Sturm sequences for eight atoms in a Kerr cavity with four excitations

A boson a and a spin 4 have H = Ua†²a² + δa†a + g(a†S⁻ + aS⁺), with a†a + Sᶻ = 0. Enclose the two lowest levels E₀ and E₁ for
  (a) U = 2, δ = 1, g = 2
  (b) U = 3, δ = −1, g = 3
  (c) U = 2, δ = 1, g = 1
  (d) U = −1, δ = 2, g = 3

Bounds are rounded outwards (lower ones down, upper ones up), and square roots are rounded up. Percentages come from the rounded numbers as printed, and are rounded up.

(a) In the states with k photons, for k = 0 to 4, H is tridiagonal, and the squared element from k to k + 1 is cₖ = g²(k + 1)(4 − k)(k + 5). The diagonal is d = (0, 1, 6, 15, 28), and c = (80, 144, 168, 128). With √c ≤ (9, 12, 13, 11.4), Gershgorin gives E₀ ≥ −20. Gaussian elimination writes H − E as a sum of squares, weighted by the pivots q₀ = d₀ − E and qₖ₊₁ = dₖ₊₁ − E − cₖ/qₖ. By Sylvester's law of inertia, as many are negative as there are levels below E. They are exact fractions, shown rounded:
E | pivots (rounded) | levels below E
−14.6 | 14.60, 10.12, 6.37, 3.23, 3.00 | 0
−14.5 | 14.50, 9.98, 6.08, 1.85, −26.83 | 1
−2.3 | 2.30, −31.48, 12.87, 4.25, 0.19 | 1
−2.2 | 2.20, −33.16, 12.54, 3.81, −3.44 | 2
So −14.6 < E₀ < −14.5 and −2.3 < E₁ < −2.2. E₁ − E₀ is 12.3 to within 0.9%.

(b) The diagonal is d = (0, −1, 4, 15, 32), and c = (180, 324, 378, 288). With √c ≤ (13.5, 18, 19.5, 17), Gershgorin gives E₀ ≥ −33.5.
E | pivots (rounded) | levels below E
−25.4 | 25.40, 17.31, 10.69, 5.03, 0.11 | 0
−25.3 | 25.30, 17.19, 10.45, 4.12, −12.66 | 1
−6.8 | 6.80, −20.67, 26.47, 7.52, 0.51 | 1
−6.7 | 6.70, −21.17, 26.01, 7.17, −1.49 | 2
So −25.4 < E₀ < −25.3 and −6.8 < E₁ < −6.7. E₁ − E₀ is 18.6 to within 0.6%.

(c) The diagonal is d = (0, 1, 6, 15, 28), and c = (20, 36, 42, 32). With √c ≤ (4.5, 6, 6.5, 5.7), Gershgorin gives E₀ ≥ −9.5.
E | pivots (rounded) | levels below E
−6 | 6.00, 3.67, 2.18, 1.75, 15.71 | 0
−5.9 | 5.90, 3.51, 1.64, −4.65, 40.79 | 1
0.9 | −0.90, 22.32, 3.49, 2.06, 11.54 | 1
1 | −1.00, 20.00, 3.20, 0.88, −9.57 | 2
So −6 < E₀ < −5.9 and 0.9 < E₁ < 1. E₁ − E₀ is 6.9 to within 1.5%.

(d) The diagonal is d = (0, 2, 2, 0, −4), and c = (180, 324, 378, 288). With √c ≤ (13.5, 18, 19.5, 17), Gershgorin gives E₀ ≥ −36.5.
E | pivots (rounded) | levels below E
−30.2 | 30.20, 26.24, 19.85, 11.16, 0.39 | 0
−30.1 | 30.10, 26.12, 19.70, 10.91, −0.30 | 1
−15.5 | 15.50, 5.89, −37.54, 25.57, 0.24 | 1
−15.4 | 15.40, 5.71, −39.33, 25.01, −0.11 | 2
So −30.2 < E₀ < −30.1 and −15.5 < E₁ < −15.4. E₁ − E₀ is 14.7 to within 0.7%.